Raising a lower bound a few operators at a time: 6 electrons in 5 orbitals of formyl chloride

Formyl chloride (CHClO, SMILES O=CCl). Bond lengths in Å: O–C 1.18; C–H 1.10. We keep 6 electrons in 5 atom-centred combinations of RHF/6-31G orbitals, and freeze the other 26. They are 1 = sp(O), 2 = sp(C→H), 3 = s(H), 4 = p(O), 5 = p(C).

Let a_p and b_p remove an up and a down electron from orbital p, and E_pq = a_p†a_q + b_p†b_q. Then H = Σ h_pq E_pq + ½ Σ (pq|rs) (E_pq E_rs − δ_qr E_ps) is defined by these rounded integrals, with h_pq = h_qp and (pq|rs) = (qp|rs) = (rs|pq). Any others are set to zero. That can drop small repulsion integrals, apart from their mean field, which we add to h. With that and the rounding, this H is only a model of the active space. Energies are in millihartree.
h11 = −3389, h22 = −2646, h33 = −1986, h44 = −3081, h55 = −2442, h12 = 36, h13 = −12, h23 = −415, h45 = −146
(11|11) = 887, (11|22) = 311, (11|33) = 230, (11|44) = 753, (11|55) = 324, (22|22) = 836, (22|33) = 499, (22|44) = 347, (22|55) = 631, (33|33) = 793, (33|44) = 248, (33|55) = 376, (44|44) = 818, (44|55) = 369, (55|55) = 631
(12|12) = 4, (13|13) = 3, (14|14) = 116, (15|15) = 3, (23|23) = 13, (25|25) = 81, (35|35) = 4, (45|45) = 5
(11|12) = 4, (11|13) = 7, (11|23) = −12, (11|45) = −16, (22|13) = −6, (22|23) = 8, (22|45) = −10, (33|13) = −10, (33|23) = 25, (33|45) = −4, (44|13) = 3, (44|23) = −12, (44|45) = −9, (55|13) = −6, (55|23) = −7, (55|45) = −3
(12|13) = −2, (14|15) = −9, (14|24) = −4, (14|25) = 7, (14|35) = 2, (15|25) = −8, (24|25) = −6, (25|35) = 4

E₀ is the lowest energy of this finite-basis H for 6 electrons with total spin 0. ⟨H⟩ is linear in the moments γ_pq = ⟨E_pq⟩ and Γ(pq|rs) = ⟨E_pq E_rs⟩ − δ_qr γ_ps, the spin-free one- and two-electron reduced density matrices (RDMs). As H is real, we can take the state to be real, with γ_pq = γ_qp and Γ(pq|rs) = Γ(rs|pq) = Γ(qp|sr). Minimizing ⟨H⟩ over all values of the moments that meet a chosen set of necessary conditions is a semidefinite program, and gives a lower bound (the variational 2-RDM method, or bootstrap).

Our operators are the excitations E_pq, the triplet excitations M_pq = √6 b_p†a_q, the singlet pairs S_pq = b_q a_p + b_p a_q, the triplet pairs T_pq = √6 a_q a_p, the hole pairs S† and T†, and c_p = √2 a_p and c†. The square roots only clear fractions. Averaging a state over all directions of its spin leaves γ and Γ unchanged, so we always do so, for trial states too. Then γ and Γ determine the averages of our operators' products. Normal ordering gives
⟨E_pq†E_rs⟩ = δ_pr γ_qs + Γ(qp|rs)
⟨M_pq†M_rs⟩ = 3δ_pr γ_qs − Γ(qp|rs) − 2Γ(qs|rp)
⟨S_pq†S_rs⟩ = Γ(pr|qs) + Γ(ps|qr)
⟨c_p†c_q⟩ = γ_pq
For holes, replace γ_pq by 2δ_pq − γ_pq, and add 2δ_pq w_rs + 2δ_rs w_pq − δ_ps w_rq − δ_rq w_ps to each Γ(pq|rs), where w = δ − γ.

The N-representability conditions that we impose are:
- Sum rules, two for the number of electrons and one for the total spin: Σ γ_pp = 6, Σ_r Γ(pq|rr) = 5γ_pq and Σ_r Γ(pr|rq) = −γ_pq.
- Box bounds: 0 ≤ γ_pp ≤ 2, 0 ≤ Γ(pp|qq) ≤ 4, and any other γ is within ±1 and Γ within ±2.
- ⟨A†A⟩ ≥ 0 for each single operator A above.
- The square O†O has ⟨O†O⟩ ≥ 0 for every real combination O of the operators in a chosen basis, so that their moment matrix ⟨A†B⟩ is positive semidefinite. It has a block for each type of operator, and the constant 1 counts as type E. Complete blocks give the P (S, T), Q (S†, T†) and G (E, M) conditions.

This H is small enough to diagonalize, so we do that first. To make a trial state, we take the main kets of the exact lowest state, and optimize and round their amplitudes. This trial state, which we don't normalize, gives an upper bound. In its kets, pq creates the singlet pair a_p†b_q† + a_q†b_p†, and pp creates a_p†b_p†.
ψ = 50|11 23 45⟩ + 49|11 22 45⟩ + 48|11 22 44⟩ + 44|11 23 44⟩ + 34|11 33 45⟩ + 28|11 33 44⟩ + 22|11 23 55⟩ + 21|11 22 55⟩ + 16|11 33 55⟩ + 3|11 25 34⟩ − 3|11 44 55⟩ + 3|13 22 44⟩ − 2|12 33 44⟩ − 2|12 33 45⟩ + 2|13 22 45⟩ − 2|22 44 55⟩ − 2|23 44 55⟩
Its energy is U ≈ −11505.564, and its correlation energy, counted from the determinant of its most occupied natural orbitals, is 51. The orbitals hold 2.00, 1.17, 0.83, 1.21 and 0.79 electrons. By the gap we mean U minus the lower bound, and by a gain or loss a rise or fall of the lower bound. We also solve with complete blocks beforehand, and use that bound and E₀ to judge our progress and decide when to stop.

We start with the operators that come nearest to annihilating ψ, those whose ⟨A†A⟩ in ψ is under 0.2 times its average over all states with this number and spin:
Block E: E12, E13, E14, E15
Block M: M11, M12, M13, M14, M15
Block S: S55
Block S†: S11†, S12†, S13†, S14†, S15†
Block T: T23, T45
Block T†: all but T24†, T25†, T34† and T35†
Block c†: c1†
The bound is then −12976.

At each step we look for single operators or small groups that would rule out the current minimizer, and shortlist them, mainly by cheap estimates that use ψ. We try each candidate by solving again, and keep the one that raises the bound most per operator. Those that we show or work through are picked afterwards: the winner, and a sample that favours large gains and violations. Choices are made before rounding, and ties or very near ties are broken arbitrarily. Gains, losses and computed bounds follow from the rounded gaps, so a very small gain or loss shows as zero. Moments, matrix entries, weights and other diagnostics are each rounded from unrounded values, so they can disagree in the last digits, or show as zero when small. Numbers are computed in floating point unless they are called proved. Proved bounds are rounded outwards, and the windows between them come from the printed numbers, as do percentages. By the minimizer we mean the optimal moments, taken near their analytic centre if they aren't unique.

In tables, O combines the new operators, and perhaps some already in the basis, so that its square has a negative average at the minimizer.

Step 1. The gap is 1470. We try 52 candidates, and show 10.
The off-diagonal moments that lower the minimizer's energy most, relative to ψ, are Γ(14|14) = −2 (−0.01 in ψ; coefficient 116 in ⟨H⟩, counting every term with this moment), Γ(25|25) = −2 (−0.01 in ψ; coefficient 81 in ⟨H⟩), Γ(23|33) = −2 (0.39 in ψ; coefficient 50 in ⟨H⟩) and γ12 = −1 (−0.04 in ψ; coefficient 72 in ⟨H⟩).
add | O | ⟨O†O⟩ | in ψ | gain
E25, E41, E52 | E14 + 0.9 E25 + 0.9 E41 + 0.9 E52 | −18 | 1.5 | 441
M41 | M14 − 0.8 M41 | −7.7 | 1.5 | 252
E41 | E14 + 0.8 E41 | −2.6 | 0.49 | 252
M21 | M12 − 0.8 M21 | −7.7 | 1.6 | 82
M33 | M13 + 0.8 M33 | −7.7 | 1.0 | 44
M42 | M14 + M42 | −12 | 1.3 | 44
S22 | S22 + S55 | −8.0 | 1.4 | 162
S33† | S11† + S33† | −8.0 | 1.2 | 32
S44† | S11† + S44† | −8.0 | 0.22 | 248
c2† | c1† − 0.6 c2† | −0.84 | 0.25 | 66
We keep M41, which moves an electron from sp(O) to p(O) and flips its spin.

The dual solution is a certificate: it writes ⟨H⟩ as the bound plus nonnegative terms, such as weighted squares. A term's slack is its value in ψ, so the slacks add up to the gap and show where the bound, or ψ, falls short. In a tight certificate, an operator's square can therefore have a large weight only if the operator nearly annihilates ψ. A certificate's split into squares isn't unique, so squares that we quote in different places can come from different splits.

Step 2. The gap is 1218. We try 52 candidates, and show 13.
Terms with most slack, taking at most one from each block: 81(2 + Γ(25|25)) has 161; 34(2 + Γ(23|33)) has 81; 72(1 + γ12) has 69.
(a) The minimizer has Γ(25|25) = −2 (−0.01 in ψ; coefficient 81 in ⟨H⟩), Γ(22|22) = 0.00 and Γ(55|55) = 0.14. For O = S22 + S55,
⟨O†O⟩ = 2Γ(22|22) + 2Γ(55|55) + 4Γ(25|25) = 0.00 + 0.28 − 8.00 = −7.72, against 1.4 in ψ.
Adding S22 would constrain Γ(25|25), whose box-bound term has slack 161. It gains 158.
(b) The minimizer has Γ(35|35) = −2 (−0.01 in ψ; coefficient 4 in ⟨H⟩) and Γ(33|33) = 0. For O = S33 + S55,
⟨O†O⟩ = 2Γ(33|33) + 2Γ(55|55) + 4Γ(35|35) = 0.00 + 0.28 − 8.00 = −7.72, against 0.78 in ψ.
Adding S33 would constrain Γ(35|35), whose box-bound term has slack 8. It gains 8. The new minimizer satisfies this square mainly by moving Γ(35|35) from −2 to 0.00.
(c) The minimizer has γ12 = −1 (−0.04 in ψ; coefficient 72 in ⟨H⟩), γ11 = 1.93 and γ22 = 1.00. For O = c1† − 0.6 c2†,
⟨O†O⟩ = [2 − γ11] + 0.36[2 − γ22] + 1.2γ12 = 0.07 + 0.36 − 1.20 = −0.77, against 0.25 in ψ.
Adding c2† would constrain γ12, whose box-bound term has slack 69. It gains 48.
Gains from other candidates: E25 and E52 → 189; M21 → 66; M34 → 29; M42 → 44; M43 → 45; M52 → 56; M53 → 8; S22† → 16; S45† → 34; T13 → 55.
We keep S22, which takes a singlet pair from sp(C→H). The new certificate has S22 in the square of S22 + 0.62 S55, with weight 32, and its cross terms with S22 supply all of the coefficient 81 of Γ(25|25) in ⟨H⟩.

Step 3. The gap is 1060. We try 51 candidates, and show 8.
(a) The minimizer has Γ(14|25) = −2 (0.00 in ψ; coefficient 14 in ⟨H⟩), Γ(15|24) = −2 (0.00 in ψ; coefficient 0 in ⟨H⟩), γ22 = 1.03, γ55 = 1.08, Γ(11|55) = 2.05, Γ(15|51) = −0.86, Γ(22|44) = 1.89 and Γ(24|42) = −0.77. For O = M15 − M42,
⟨O†O⟩ = [3γ55 − 2Γ(11|55) − Γ(15|51)] + [3γ22 − 2Γ(22|44) − Γ(24|42)] + 2[2Γ(14|25) + Γ(15|24)] = 0.00 + 0.08 − 12.00 = −11.92, against 1.3 in ψ.
Adding M42 would constrain γ12, Γ(14|25) and Γ(14|24), whose box-bound terms have slack 69 + 28 + 16 = 113. It gains 42.
(b) The minimizer has Γ(12|22) = −2 (−0.03 in ψ; coefficient 0 in ⟨H⟩), Γ(11|22) = 2.06, Γ(12|21) = −1.03 and Γ(22|22) = 0.07. For O = S22 + 0.9 S12,
⟨O†O⟩ = 2Γ(22|22) + 0.81[Γ(11|22) + Γ(12|21)] + 3.6Γ(12|22) = 0.14 + 0.83 − 7.20 = −6.23, against 2.1 in ψ.
Adding S12 would constrain Γ(15|25) and Γ(12|22), whose box-bound terms have slack 32 + 16 = 48. It gains 38.
(c) The minimizer has Γ(11|12) = −1.00 (−0.04 in ψ; coefficient 8 in ⟨H⟩), γ12 = −1 (−0.04 in ψ; coefficient 72 in ⟨H⟩), γ11 = 1.88 and Γ(11|11) = 1.77. For O = E12 + 0.4 E11,
⟨O†O⟩ = [γ22 + Γ(12|21)] + 0.16[γ11 + Γ(11|11)] + 0.8[γ12 + Γ(11|12)] = 0.00 + 0.58 − 1.60 = −1.02, against 0.58 in ψ.
Adding E11 would constrain γ12, whose box-bound term has slack 69. It gains 88.
Gains from other candidates: the constant → 81; E55 → 23; M21 → 62; M43 → 46; M52 → 53.
We keep E11, which counts the electrons in sp(O). The new certificate has E11 in the square of E12 − 0.81 E13 + 0.47 E11, with weight 38, and its cross terms with E11 supply 36 of the coefficient 72 of γ12 in ⟨H⟩.

Step 4. The gap is 972. We try 52 candidates, and show 9.
(a) The minimizer has Γ(12|22) = −2 (−0.03 in ψ; coefficient 0 in ⟨H⟩), γ22 = 1.10, Γ(12|21) = −0.74 and Γ(22|22) = 0.25. For O = E12 + 0.8 E22,
⟨O†O⟩ = [γ22 + Γ(12|21)] + 0.64[γ22 + Γ(22|22)] + 1.6Γ(12|22) = 0.36 + 0.86 − 3.20 = −1.98, against 1.1 in ψ.
Adding E22 would constrain Γ(12|22), whose box-bound term has slack 16. It gains 10.
(b) The minimizer has Γ(14|24) = 2 (0.00 in ψ; coefficient −8 in ⟨H⟩), γ11 = 1.77, γ44 = 1, Γ(11|22) = 2.00 and Γ(44|44) = 0. For O = S12† − S44†,
⟨O†O⟩ = [2 − γ11 − γ22 + Γ(11|22) + Γ(12|21)] + [4 − 4γ44 + 2Γ(44|44)] − 4Γ(14|24) = 0.39 + 0.00 − 8.00 = −7.61, against 0.27 in ψ.
Adding S44† would constrain Γ(14|24), whose box-bound term has slack 16. It gains 57.
Gains from other candidates: E25 and E42 → 109; M21 → 16; M32 and M33 → 97; M52 → 52; S12 → 37; S33 → 34; S44† and S55† → 105.
We keep S44†, which puts a singlet pair into p(O).

Step 5. The gap is 915. We try 53 candidates, and show 11.
Slack in each block or other part of the certificate, leaving out any that rounds to zero: box bounds 632, single operators 204, E 14, M 1, S 28, S† 36.
Off the diagonal, the energy is lowered most by Γ(23|33) = −2 (0.39 in ψ; coefficient 50 in ⟨H⟩), Γ(13|33) = 2 (0.02 in ψ; coefficient −20 in ⟨H⟩) and Γ(15|25) = 2 (0.00 in ψ; coefficient −16 in ⟨H⟩).
The minimizer has Γ(14|25) = −2 (0.00 in ψ; coefficient 14 in ⟨H⟩), Γ(15|24) = −2 (0.00 in ψ; coefficient 0 in ⟨H⟩), γ22 = 1.04, γ55 = 1.04, Γ(11|55) = 2.01, Γ(15|51) = −1.01, Γ(22|44) = 1.99 and Γ(24|42) = −0.97. For O = M15 − M42,
⟨O†O⟩ = [3γ55 − 2Γ(11|55) − Γ(15|51)] + [3γ22 − 2Γ(22|44) − Γ(24|42)] + 2[2Γ(14|25) + Γ(15|24)] = 0.11 + 0.11 − 12.00 = −11.78, against 1.3 in ψ.
Adding M42 would constrain Γ(14|25), whose box-bound term has slack 28. It gains 35.
Other candidates:
add | O | ⟨O†O⟩ | in ψ | gain
E24, E25 | E24 − 0.9 E25 | −4.6 | 0.12 | 101
E24, E25, E52 | E24 − 0.7 E25 − 0.5 E52 | −5.5 | 0.32 | 181
E52 | E15 − 0.8 E52 | −2.6 | 0.44 | 54
M21 | M12 − 0.8 M21 | −7.9 | 1.6 | 16
M31 | M12 + 0.8 M31 | −7.7 | 2.2 | 14
M43 | M15 − 0.8 M43 | −7.8 | 0.68 | 9
M45 | M12 − M45 | −7.7 | 0.40 | 17
M52 | M15 + 0.8 M52 | −7.6 | 1.4 | 54
S12 | S55 − 0.9 S12 | −6.1 | 1.2 | 41
S55† | S44† + S55† | −8.0 | 2.4 | 48
We keep E24, E25 and E52.

Step 6. The gap is 734. We try 54 candidates, and show 9.
Terms with most slack: 34(2 + Γ(23|33)) has 81; the square of M24 with weight 52 has 76.
(a) The minimizer has Γ(23|33) = −2 (0.39 in ψ; coefficient 50 in ⟨H⟩) and Γ(35|35) = −2 (−0.01 in ψ; coefficient 4 in ⟨H⟩). For A = S33†, B = S23†, C = S55† and D = S22†,
⟨A†A⟩ = 4 − 4γ33 + 2Γ(33|33) = 0
⟨A†B⟩ = −2γ23 + 2Γ(23|33) = −6, ⟨B†B⟩ = 2 − γ22 − γ33 + Γ(22|33) + Γ(23|32) = 1.64
⟨A†C⟩ = 2Γ(35|35) = −4, ⟨B†C⟩ = 2Γ(25|35) = −4, ⟨C†C⟩ = 4 − 4γ55 + 2Γ(55|55) = 0
⟨A†D⟩ = 2Γ(23|23) = −4, ⟨B†D⟩ = −2γ23 + 2Γ(22|23) = 0, ⟨C†D⟩ = 2Γ(25|25) = −0.28, ⟨D†D⟩ = 4 − 4γ22 + 2Γ(22|22) = 0.07
So O = A + 0.8B + 0.8C + 0.4D has ⟨O†O⟩ = −23, against 0.9 in ψ.
Adding S22†, S23†, S33† and S55† would constrain Γ(23|33), Γ(23|23), Γ(25|35), Γ(13|33) and 7 more, whose box-bound terms have slack 81 + 31 + 16 + 16 + 62 = 206. They gain 285.
(b) The minimizer has Γ(45|45) = −2 (0.27 in ψ; coefficient 5 in ⟨H⟩), Γ(44|44) = 0 and Γ(55|55) = 0.17. For O = S44 + S55,
⟨O†O⟩ = 2Γ(44|44) + 2Γ(55|55) + 4Γ(45|45) = 0.00 + 0.34 − 8.00 = −7.66, against 2.5 in ψ.
Adding S44 would constrain Γ(45|45), whose box-bound term has slack 11. It gains 10.
(c) The minimizer has Γ(13|33) = 2 (0.02 in ψ; coefficient −20 in ⟨H⟩), γ33 = 1, Γ(11|33) = 1.82, Γ(13|31) = −0.87 and Γ(33|33) = 0. For O = M13 + 0.8 M33,
⟨O†O⟩ = [3γ33 − 2Γ(11|33) − Γ(13|31)] + 0.64[3γ33 − 3Γ(33|33)] − 4.8Γ(13|33) = 0.23 + 1.92 − 9.60 = −7.45, against 1.0 in ψ.
Adding M33 would constrain Γ(13|33), whose box-bound term has slack 16. It gains 14.
Gains from other candidates: E23 and E33 → 107; E44 → 40; E53 → 22; M31 → 14; M32 and M33 → 101; S23 → 35.
We keep S22†, S23†, S33† and S55†. The new certificate has S33† in the square of S33† + 0.26 S23† − 0.1 S13† + 0.05 S22† + …, with weight 62, and its cross terms with S33† supply all of the coefficient 13 of Γ(23|23) in ⟨H⟩.

Step 7. The gap is 449. We try 51 candidates, and show 10.
Slack by part: box bounds 185, single operators 131, E 16, M 1, S† 116.
Terms with most slack: the square of S44† + 0.78 S33† + 0.58 S22† + 0.38 S55† + … with weight 39 has 69; 18(2 − Γ(13|55)) has 35; the square of M53 with weight 23 has 33.
Off the diagonal, the energy is lowered most by γ45 = 1 (0.89 in ψ; coefficient −292 in ⟨H⟩), γ23 = 1 (0.968 in ψ; coefficient −830 in ⟨H⟩) and Γ(44|45) = 2 (0.60 in ψ; coefficient −18 in ⟨H⟩).
add | O | ⟨O†O⟩ | in ψ | gain
E42 | E42 + 0.7 E15 + 0.5 E52 | −0.46 | 0.13 | 5
E44 | E13 + 0.8 E44 | −2.3 | 1.2 | 38
E53 | E14 + E53 | −3.9 | 0.54 | 16
E54 | E13 − 0.4 E11 + 0.4 E54 | −0.17 | 0.31 | 0
M42 | M42 − 0.9 M15 | −1.4 | 1.3 | 2
M43 | M15 − 0.8 M43 | −7.9 | 0.68 | 11
M44 | M13 − 0.6 M44 | −2.0 | 0.71 | 0
S13, S44, S45 | S45 − 0.9 S44 + 0.7 S13 | −11 | 0.5 | 30
S23 | S22 − 0.6 S23 | −1.2 | 0.21 | 32
S45† | S55† + 0.9 S45† | −9.4 | <0.01 | 28
We keep E44, which counts the electrons in p(O).

Step 8. The gap is 411. We try 50 candidates, and show 13.
(a) The minimizer has Γ(22|44) = 1.94 (1.43 in ψ), Γ(44|44) = 0 (0.55 in ψ), Γ(22|22) = 0.07 (0.60 in ψ), γ22 = 1 and γ44 = 1. For O = E22 − E44,
⟨O†O⟩ = [γ22 + Γ(22|22)] + [γ44 + Γ(44|44)] − 2Γ(22|44) = 1.07 + 1.00 − 3.88 = −1.81, against 0.67 in ψ.
Adding E22 gains 62.
(b) The minimizer has Γ(45|55) = −2 (0.29 in ψ; coefficient −6 in ⟨H⟩), γ45 = 1, γ55 = 1.10, Γ(44|55) = 1.01, Γ(45|54) = 0.71 and Γ(55|55) = 0.25. For O = S55† + 0.9 S45†,
⟨O†O⟩ = [4 − 4γ55 + 2Γ(55|55)] + 0.81[2 − γ44 − γ55 + Γ(44|55) + Γ(45|54)] + 1.8[2Γ(45|55) − 2γ45] = 0.10 + 1.31 − 10.80 = −9.39, against less than 0.01 in ψ.
Adding S45† gains 28.
(c) The minimizer has Γ(15|34) = −2 (0.00 in ψ; coefficient 0 in ⟨H⟩), Γ(14|35) = −2 (0.00 in ψ; coefficient 4 in ⟨H⟩), Γ(33|55) = 1.95 (0.68 in ψ), γ33 = 0.98, Γ(11|44) = 1.84, Γ(14|41) = −0.92 and Γ(35|53) = −0.97. For O = M14 − M53,
⟨O†O⟩ = [3γ44 − 2Γ(11|44) − Γ(14|41)] + [3γ33 − 2Γ(33|55) − Γ(35|53)] + 2[Γ(14|35) + 2Γ(15|34)] = 0.24 + 0.01 − 12.00 = −11.75, against 1.5 in ψ.
Adding M53 gains 8.
Gains from other candidates: E35, E41 and E53 → 34; E43 → 7; E54 → 8; M24 → 7; M44 and M54 → 17; M55 → 0; S23 → 29; S44 and S45 → 23; S25† → 4; T34† → 0.
We keep E22, which counts the electrons in sp(C→H). To see why E44 and E22 go together, note that E44|11 23 45⟩ = E22|11 23 45⟩. So this ket of ψ is annihilated by E44 − E22. Its square averages to 0.67 in ψ, against 1.8 for E44 alone. The new certificate has E22 in the square of E44 − 0.78 E22 + 0.12 E12 + 0.09 E13 + …, with weight 74, and its cross terms with E22 supply −10 of the coefficient −12 of Γ(13|22) in ⟨H⟩.

Step 9. The gap is 349. We try 50 candidates, and show 10.
add | O | ⟨O†O⟩ | in ψ | gain
E33 | E44 − 0.7 E33 − 0.4 E22 | −0.53 | 0.37 | 6
E34 | E14 + 0.9 E34 − 0.5 E24 | −0.66 | 1.1 | 0
E35 | E25 + 0.7 E35 | −2.0 | 0.01 | 21
E45 | E44 − 0.9 E45 | −3.2 | 0.24 | 25
E45, E54, E55 | E44 − 0.9 E45 − 0.7 E55 − 0.6 E54 | −9.1 | 1.4 | 122
M32 | M12 + 0.3 M32 | −0.18 | 0.12 | 4
M43 | M15 − 0.9 M43 | −9.5 | 0.86 | 8
M53 | M14 − M53 | −12 | 1.5 | 8
S23 | S22 − S23 | −1.2 | 0.01 | 13
S45† | S55† + 0.9 S45† | −10 | <0.1 | 27
We keep E45, E54 and E55. The operator E54 − 1.3 E55 takes an electron from the antibonding combination of p(O) and p(C), φ4 − 1.3φ5 (where φ_p is orbital p), which holds only 0.08 electrons. So its square averages to only 0.34 in ψ, against 1.9 for E54 alone. The new certificate has E54 in the square of E44 + 0.77 E54 − 0.53 E55 − 0.46 E11 + …, with weight 74, and its cross terms with E54 supply −61 of the coefficient −292 of γ45 in ⟨H⟩.

Step 10. The gap is 227.2. We try 50 candidates, and show 9.
Slack by part: box bounds 90, single operators 26, E 74, M 2, S† 34, T† 1.
(a) The minimizer has Γ(14|35) = −2 (0.00 in ψ; coefficient 4 in ⟨H⟩) and Γ(15|34) = −2 (0.00 in ψ; coefficient 0 in ⟨H⟩). For A = S13† and B = S45†,
⟨A†A⟩ = 2 − γ11 − γ33 + Γ(11|33) + Γ(13|31) = 0.16
⟨A†B⟩ = Γ(14|35) + Γ(15|34) = −4, ⟨B†B⟩ = 2 − γ44 − γ55 + Γ(44|55) + Γ(45|54) = 1.28
So O = A + 0.9B has ⟨O†O⟩ = −6.0, against 1.1 in ψ.
Adding S45† gains 36.9.
(b) The minimizer has Γ(25|53) = −2 (−0.38 in ψ; coefficient 8 in ⟨H⟩), γ55 = 0.91, Γ(25|52) = −0.86 and Γ(35|53) = 0.15. For O = E25 + 0.8 E35,
⟨O†O⟩ = [γ55 + Γ(25|52)] + 0.64[γ55 + Γ(35|53)] + 1.6Γ(25|53) = 0.05 + 0.68 − 3.20 = −2.47, against 0.01 in ψ.
Adding E35 gains 22.1.
(c) The minimizer has Γ(22|23) = 0.75 (0.58 in ψ; coefficient 16 in ⟨H⟩), Γ(22|22) = 0.37 (0.60 in ψ), Γ(22|33) = 0.69 and Γ(23|32) = 0.50. For O = S22 − 0.9 S23,
⟨O†O⟩ = 2Γ(22|22) + 0.81[Γ(22|33) + Γ(23|32)] − 3.6Γ(22|23) = 0.74 + 0.96 − 2.70 = −1.00, against 0.02 in ψ.
Adding S23 gains 9.9.
Gains from other candidates: E42 → 10.2; E53 → 11.6; M23, M32 and M55 → 19.2; M43 → 7.4; M45 → 10.1; M53 → 10.1.
We keep S45†, which puts a singlet pair into p(O) and p(C). The operator S45† + 0.8 S55† puts an electron into the bonding combination of p(O) and p(C), φ4 + 0.8φ5, which already holds 1.92 electrons. So its square averages to only 0.10 in ψ, against 1.3 for S45† alone. The new certificate has S45† in the square of S44† + 0.59 S45† + 0.28 S55† − 0.13 S11† + …, with weight 57, and its cross terms with S45† supply −173 of the coefficient −292 of γ45 in ⟨H⟩.

Step 11. The gap is 190.3. We try 45 candidates.
Terms with most slack: the square of E25 + 0.53 E52 − 0.27 E15 − 0.09 E24 + … with weight 62 has 26; 88Γ(33|33) has 23; the square of S33 with weight 44 has 23.
Off the diagonal, the energy is lowered most by Γ(25|52) = −0.82 (−0.49 in ψ; coefficient 81 in ⟨H⟩), γ23 = 1 (0.968 in ψ; coefficient −830 in ⟨H⟩), Γ(23|44) = 2 (1.17 in ψ; coefficient −24 in ⟨H⟩) and γ12 = −0.24 (−0.04 in ψ; coefficient 72 in ⟨H⟩).
As a check, we then solve for each operator not yet in block E, with these gains: the constant → 24.5; E21 → 3.5; E23 → 20.2; E31 → 2.7; E32 → 18.6; E33 → 24.5; E34 → 0.8; E35 → 21.4; E41 → 0.0; E42 → 8.3; E43 → 1.3; E51 → 0.4; E53 → 4.3.
And for each not yet in block M: M21 → 0.0; M22 → 8.0; M23 → 1.3; M24 → 0.0; M25 → 0.0; M31 → 0.0; M32 → 0.6; M33 → 4.3; M34 → 0.0; M35 → 5.4; M42 → 0.0; M43 → 0.2; M44 → 0.9; M45 → 7.6; M51 → 0.0; M52 → 0.0; M53 → 2.9; M54 → 0.0; M55 → 0.0.
And for each not yet in block S†: S24† → 7.2; S25† → 1.0; S34† → 7.6; S35† → 0.0.
And for each not yet in block T†: T24† → 2.9; T25† → 0.7; T34† → 6.1; T35† → 0.0.
The best of these is also the best of our candidates. We keep the constant.

Step 12. The gap is 165.8. We try 42 candidates, and show 11.
(a) The minimizer has Γ(24|52) = −0.91 (−0.53 in ψ; coefficient −12 in ⟨H⟩), Γ(25|52) = −0.80 (−0.49 in ψ; coefficient 81 in ⟨H⟩), γ22 = 1.11 and Γ(24|42) = −0.38. For O = E52 + 0.8 E42,
⟨O†O⟩ = [γ22 + Γ(25|52)] + 0.64[γ22 + Γ(24|42)] + 1.6Γ(24|52) = 0.31 + 0.47 − 1.46 = −0.68, against 0.14 in ψ.
Adding E42 gains 10.8.
(b) The minimizer has Γ(23|44) = 2 (1.17 in ψ; coefficient −24 in ⟨H⟩) and Γ(23|45) = 0 (0.90 in ψ; coefficient 0 in ⟨H⟩). For A = E44, B = E32 and C = E45,
⟨A†A⟩ = γ44 + Γ(44|44) = 1.69
⟨A†B⟩ = Γ(23|44) = 2, ⟨B†B⟩ = γ22 + Γ(23|32) = 1.99
⟨A†C⟩ = γ45 + Γ(44|45) = 1.50, ⟨B†C⟩ = Γ(23|45) = 0, ⟨C†C⟩ = γ55 + Γ(45|54) = 1.51
So O = A − 0.7B − 0.7C has ⟨O†O⟩ = −1.5, against 0.47 in ψ.
Adding E32 would constrain γ23 and Γ(23|44), whose box-bound terms have slack 26 + 8 = 34. It gains 43.8.
(c) The minimizer has Γ(25|53) = −2 (−0.38 in ψ; coefficient 8 in ⟨H⟩) and Γ(23|55) = −0.43 (0.77 in ψ; coefficient −14 in ⟨H⟩). For A = S25† and B = S35†,
⟨A†A⟩ = 2 − γ22 − γ55 + Γ(22|55) + Γ(25|52) = 0.10
⟨A†B⟩ = −γ23 + Γ(23|55) + Γ(25|53) = −3.43, ⟨B†B⟩ = 2 − γ33 − γ55 + Γ(33|55) + Γ(35|53) = 0.97
So O = A + 0.9B has ⟨O†O⟩ = −5.3, against 0.03 in ψ.
Adding S25† and S35† would constrain γ23 and Γ(25|53), whose box-bound terms have slack 26 + 13 = 39. They gain 25.0, and separately they gain 0.1 and 0.0.
Gains from other candidates: E34 → 0.1; E35 → 22.6; E43 → 0.1; M23, M32 and M55 → 19.1; M45 → 7.6; M52 and M53 → 24.0; S24 and S34 → 16.6; S25 and S35 → 17.1.
We keep E32, which moves an electron from sp(C→H) to s(H).

Step 13. The gap is 122.0. We try 41 candidates, and show 7.
Slack by part: box bounds 39, single operators 15, E 44, S† 23, T† 1.
Off the diagonal, the energy is lowered most by γ23 = 1 (0.968 in ψ; coefficient −830 in ⟨H⟩), Γ(25|52) = −0.76 (−0.49 in ψ; coefficient 81 in ⟨H⟩) and Γ(25|53) = −2 (−0.38 in ψ; coefficient 8 in ⟨H⟩).
add | O | ⟨O†O⟩ | in ψ | gain
E23 | E22 − 0.9 E23 − 0.3 E32 | −0.87 | 0.13 | 47.2
E35 | E14 + 0.9 E35 | −3.1 | 0.35 | 23.1
E42 | E52 + 0.9 E42 | −0.63 | 0.12 | 11.7
M35 | M14 − 0.7 M35 | −1.9 | 0.76 | 6.5
M45 | M13 − M45 | −7.6 | 0.40 | 7.8
S34† | S15† + S34† | −3.8 | 0.47 | 7.7
T24†, T34† | T24† + 0.8 T34† | −2.4 | 0.03 | 20.0
We keep E23, which moves an electron from s(H) to sp(C→H). The operator E23 − 0.8 E22 takes an electron from the antibonding combination of s(H) and sp(C→H), φ3 − 0.8φ2, which holds only 0.020 electrons. So its square averages to only 0.047 in ψ, against 1.4 for E23 alone. The new certificate has E23 in the square of E22 + 0.76 E11 − 0.71 E23 − 3.29 + …, with weight 282.

Step 14. The gap is 74.8. We try 44 candidates, and show 8.
(a) The minimizer has Γ(14|53) = −2 (−0.03 in ψ; coefficient 4 in ⟨H⟩). For A = S15† and B = S34†,
⟨A†A⟩ = 2 − γ11 − γ55 + Γ(11|55) + Γ(15|51) = 0
⟨A†B⟩ = Γ(13|54) + Γ(14|53) = −1.95, ⟨B†B⟩ = 2 − γ33 − γ44 + Γ(33|44) + Γ(34|43) = 0.36
So O = A + 0.9B has ⟨O†O⟩ = −3.2, against 0.39 in ψ.
Adding S34† gains 7.8.
(b) The minimizer has Γ(14|53) = −2 (−0.03 in ψ; coefficient 4 in ⟨H⟩), γ44 = 1.20, γ55 = 0.80, Γ(14|41) = −1.19 and Γ(35|53) = −0.35. For O = E14 + 0.9 E35,
⟨O†O⟩ = [γ44 + Γ(14|41)] + 0.81[γ55 + Γ(35|53)] + 1.8Γ(14|53) = 0.01 + 0.36 − 3.60 = −3.23, against 0.35 in ψ.
Adding E35 gains 21.8.
(c) The minimizer has γ33 = 0.84, Γ(11|33) = 1.67, Γ(13|31) = −0.83, Γ(13|54) = 0.05, Γ(44|55) = 0.73 and Γ(45|54) = 0.72. For O = M13 − M45,
⟨O†O⟩ = [3γ33 − 2Γ(11|33) − Γ(13|31)] + [3γ55 − 2Γ(44|55) − Γ(45|54)] + 2[Γ(13|54) + 2Γ(14|53)] = 0.01 + 0.22 − 7.90 = −7.67, against 0.40 in ψ.
Adding M45 gains 7.9.
Gains from other candidates: E42 → 21.7; E43 → 0.1; M23, M32 and M55 → 12.3; S45 → 2.7; T34† → 7.8.
We keep E35, which moves an electron from p(C) to s(H). The operator E35 + 1.2 E25 puts an electron into the bonding combination of s(H) and sp(C→H), φ3 + 1.2φ2, which already holds 1.98 electrons. So its square averages to only 0.018 in ψ, against 0.49 for E35 alone. The new certificate has E35 in the square of E25 + 0.5 E14 + 0.4 E35 + 0.33 E52, with weight 10, and its cross terms with E35 supply all of the coefficient 8 of Γ(25|53) in ⟨H⟩.

Steps 15 to 20, showing only what we keep:
step | gap | add | O | ⟨O†O⟩ | in ψ | gain
15 | 53.0 | E53 | E25 − E53 + 0.9 E52 | −1.6 | 0.33 | 30.0
16 | 22.95 | S24†, S34† | S34† + 0.9 S24† | −0.15 | 0.019 | 8.53
17 | 14.42 | T34† | T14† + 0.1 T34† | −0.014 | 0.0063 | 1.70
18 | 12.72 | E43 | E53 + 0.9 E43 − 0.7 E52 | −0.51 | 0.17 | 1.08
19 | 11.64 | E42 | E52 + 0.7 E42 − 0.5 E53 | −0.058 | 0.026 | 0.75
20 | 10.89 | M23, M33, M45, M55 | M45 − 0.8 M23 − 0.4 M33 + 0.4 M55 | −0.27 | 0.035 | 3.74

With 31 operators added, the bound is −11512.71 and the gap is 7.15. We stop here to keep the program small.

If a square averages to −v at the minimizer, forcing it up to zero should raise the bound by about kv²/2, where k is its stiffness. A new operator often gains more than that, since it allows other squares too. One extra solve gives the stiffness of every square: 1/k = gᵀ(∇²Φ)⁻¹g, where g is the gradient of that average with respect to the independent moments, and Φ = −μ Σ log det is the interior-point solver's barrier, summed over the blocks and scalar inequalities, at the central path's point with μ = gap/200. These estimates can be a poor guide, so we leave them out at steps where box bounds account for much of the gap.

To judge what completing one block would gain, we can add up kv²/2 over the negative eigenvectors that it would have at the last minimizer:
block | lowest eigenvalue | Σ kv²/2 | gain
E | −0.026 | 0.06 | 0.82
M | −0.11 | 0.01 | 2.42
S | −0.037 | 0.09 | 1.76
S† | −0.055 | <0.01 | 1.22
T | −0.032 | 0.50 | 0.48
T† | −0.038 | <0.01 | 0.65
Completing every block, which gives all of P, Q and G, would leave a gap of 3.00. Adding the T1 and T2 conditions as well, ⟨O†O + OO†⟩ ≥ 0 for every cubic O, would leave 0.931.

To see which of the first 18 choices still matter, we take each out of the final basis in turn:
operators | gain when added | loss if removed now
M41 | 252 | 0.01
S22 | 158 | 0.00
E11 | 88 | 1.87
S44† | 57 | 17.70
E24, E25, E52 | 181 | 44.8
S22†, S23†, S33†, S55† | 285 | 51.5
E44 | 38 | 93.2
E22 | 62 | 79.0
E45, E54, E55 | 122 | 97.5
S45† | 36.9 | 13.65
1 | 24.5 | 27.5
E32 | 43.8 | 23.3
E23 | 47.2 | 7.09
E35 | 21.8 | 8.69
E53 | 30.0 | 5.05
S24†, S34† | 8.53 | 1.09
T34† | 1.70 | 1.52
E43 | 1.08 | 0.42

Every eigenstate is also stationary, with ⟨[H, E_pq]⟩ = 0, which is linear in the same moments.
This is what the most violated of these conditions would have gained at step 1, where the gap was 1470 and our choice gained 252:
condition | value at the minimizer | gain
⟨[H, E12]⟩ = 0 | 2146 | 14
⟨[H, E13]⟩ = 0 | −3838 | 73
⟨[H, E23]⟩ = 0 | 838 | 41
⟨[H, E45]⟩ = 0 | 703 | 10
Imposing them for all p and q gains 149 at that step, 0.02 with the final basis, and 0.00 with complete blocks.

The sum-of-squares certificate for the conditions that we chose, rounded to rational numbers and verified in exact arithmetic, proves E₀ ≥ −11512.72. These are some of its main squares:
weight | operator | slack
371 | E44 + 0.48 E11 + 0.48 E22 − 2.96 + … | 0.5
251 | E22 + 0.69 E55 − 0.46 E23 − 2.44 + … | 0.6
147 | S23† + 0.83 S33† + 0.23 S22† − 0.21 S13† + … | 0.5
95 | M23 + 0.67 M33 + 0.13 M13 − 0.08 M45 + … | 0.6
86 | E25 + 0.59 E35 + 0.5 E52 − 0.49 E53 + … | 1.4
55 | S44† + 0.73 S45† + 0.31 S55† − 0.07 S12† + … | 0.03
The operator E22 − 1.2 E23 takes an electron from the antibonding combination of sp(C→H) and s(H), φ2 − 1.2φ3, which holds only 0.018 electrons. So its square averages to only 0.057 in ψ, against 1.8 for E22 alone.

With the trial state, we have proved −11512.72 ≤ E₀ ≤ −11505.56, a window of 7.16, or 14% of ψ's correlation energy. Our earlier diagonalization gave E₀ ≈ −11506.49, so the lower bound is off by 6.23 and the upper by 0.93.